Temple's bound for HeH₂³⁺ as an evenly spaced chain

Nuclei 1–3, of charges 2, 1, 1, are fixed on the z axis at 0, 2.5 and 5. An electron in ℝ³, at distances r₁, r₂, r₃ from them, has H = −½Δ − 2/r₁ − 1/r₂ − 1/r₃ in atomic units. We enclose its ground energy E from a trial function's mean ⟨H⟩ and variance σ².

Bounds are rounded outwards (lower ones down, upper ones up), and gaps come from the printed numbers. Each basis's ⟨H⟩ and Eckart's numerator are rounded up, and ρ and Eckart's denominator down.

The point group is C∞v, and no two sites are equivalent. The distances, which the sums use unrounded, are
site | to 1 | to 2 | to 3 | others' charge/distance, summed | ⟨H⟩ in its 1s orbital
1 | 0 | 2.5 | 5 | 0.600 | −2.60
2 | 2.5 | 0 | 2.5 | 1.20 | −1.67
3 | 5 | 2.5 | 0 | 0.800 | −1.29

The ground state has no node, so the group leaves it unchanged, and all trial functions below are invariant too. If ρ is at most the next level of that symmetry, then ⟨(H−E)(H−ρ)⟩ ≥ 0, so E ≥ ⟨H⟩ − σ²/(ρ − ⟨H⟩) once ⟨H⟩ < ρ. Birman–Schwinger with N Sturmian shells on each of the 3 sites and a bounded tail certifies these floors under the first three such levels:
N | lowest | second | third | time
2 | −3.56 | −2.09 | −1.98 | 10 ms
4 | −2.94 | −1.71 | −1.39 | 10 ms
6 | −2.75 | −1.67 | −1.28 | 20 ms
8 | −2.68 | −1.66 | −1.26 | 20 ms
12 | −2.64 | −1.65 | −1.24 | 70 ms
20 | −2.616 | −1.647 | −1.234 | 0.4 s
So take ρ = −1.65.

As a first trial function u, add up
3e^(−0.4r₁²) + 10e^(−2r₁²) + 7e^(−12r₁²).
With T = −½Δ and V = T − H, normalized u has ⟨T⟩ = 1.846, ⟨V⟩ = 4.423, ‖Tu‖² = 12.53, 2⟨Tu,Vu⟩ = 35.38 and ⟨V²⟩ = 32.91. So ⟨H⟩ is in [−2.577, −2.576] and σ² = ‖Hu‖² − ⟨H⟩² ≈ 12.53 − 35.38 + 32.91 − 6.64, from unrounded integrals, is at most 3.42, which gives E ≥ −2.577 − 3.42/0.926 ≥ −6.28.

Now give each site Gaussians with exponents 0.1×2.5ʲ, j = 0–31 for s, 1–10 for p, 1–6 for d and 2–4 for f, and keep their combinations of that symmetry; the interval integrals take 1.5 s. Temple uses the Ritz vector, and Lehmann's bound is Temple's maximized over the basis, which grows in j or in angular momentum, whichever gives the smaller σ². The split is the percentage of σ² within 0.06 of a site, from 0.06 to 0.6, and beyond 0.6 (uncertified).
basis | size | ⟨H⟩ | σ² ≤ | split | Temple | Lehmann | its gap/(−E)
s, j≤3 | 12 | −2.432 | 4.03 | 40/53/7 | −7.59 | −5.12 | 103%
s, j≤6 | 21 | −2.598 | 2.87 | 88/12/<1 | −5.63 | −4.04 | 55%
s, j≤10 | 33 | −2.602 | 0.576 | 98/1/1 | −3.21 | −3.04 | 17%
s, j≤15 | 48 | −2.6029 | 0.0699 | 85/2/13 | −2.677 | −2.674 | 2.7%
s, j≤20 | 63 | −2.6029 | 0.0167 | 37/8/55 | −2.621 | −2.617 | 0.54%
sp, j≤20 | 93 | −2.60755 | 0.00699 | 86/1/13 | −2.6149 | −2.6147 | 0.27%
sp, j≤25 | 108 | −2.60755 | 0.00166 | 39/6/55 | −2.6093 | −2.6089 | 0.052%
spd, j≤25 | 126 | −2.607732 | 0.000750 | 81/3/16 | −2.60852 | −2.60848 | 0.029%
spd, j≤31 | 144 | −2.607732 | 0.000187 | 23/11/66 | −2.60793 | −2.60790 | 0.0064%
spdf, j≤31 | 153 | −2.6077411 | 0.000105 | 38/12/50 | −2.607851 | −2.607839 | 0.0038%
In the last row Temple's bound is 0.000105/0.958 ≈ 0.00011 under ⟨H⟩, and beats the Sturmian floor −2.616.

Raising the top exponent from 954 to 93132 divides σ² by 8.2 and lifts Temple's bound by 0.53, while the unrounded ⟨H⟩ moves by 2×10⁻⁵. A missing cusp costs variance in proportion to (charge × ψ)² at the site. The best ψ has |ψ| = 1.6 at {1}, |ψ| = 0.052 at {2} and |ψ| = 0.0013 at {3}, which, counting every site, predicts shares of 100%, <1% and <1%; within 0.06 of the sites, the row s, j≤10 has 100%, <1% and <1%. In the row s, j≤6, Lehmann's vector cuts Temple's error, measured from −2.6077411, 2.1-fold although only 35% of it is the wanted state; 61% is the last row's second Ritz state, at −1.64.

Leaving out some of the 153 functions moves the two unrounded bounds as follows:
left out | ⟨H⟩ rises by | Lehmann falls by
j>10 | 2.2×10⁻⁵ | 0.29
exponents up to 0.25 | 0.0025 | 0.0035
p | 0.0032 | 0.0014
d | 0.00015 | 0.00032
f | 9.0×10⁻⁶ | 5.8×10⁻⁵
those on {1} | 0.71 | 0.45
those on {2} | 0.00069 | 0.00036
those on {3} | 6.6×10⁻⁷ | 1.9×10⁻⁶

With ρ = −2.09 from N = 2, Temple's last gap would be 0.00020 in place of 0.00011. Lehmann's method with two levels under ρ = −1.24 gives E ≥ −2.607810. Its floor for the second level of this symmetry, with the second Ritz value, puts that level in [−1.64504, −1.64492], which is [0.96270, 0.96289] above E. By Eckart's inequality, at most (⟨H⟩ − E)/(ρ − E) ≤ 6.9×10⁻⁵/0.957 ≤ 7.3×10⁻⁵ of the last Ritz vector's squared norm lies outside the true state. Altogether −2.60781 ≤ E ≤ −2.6077411.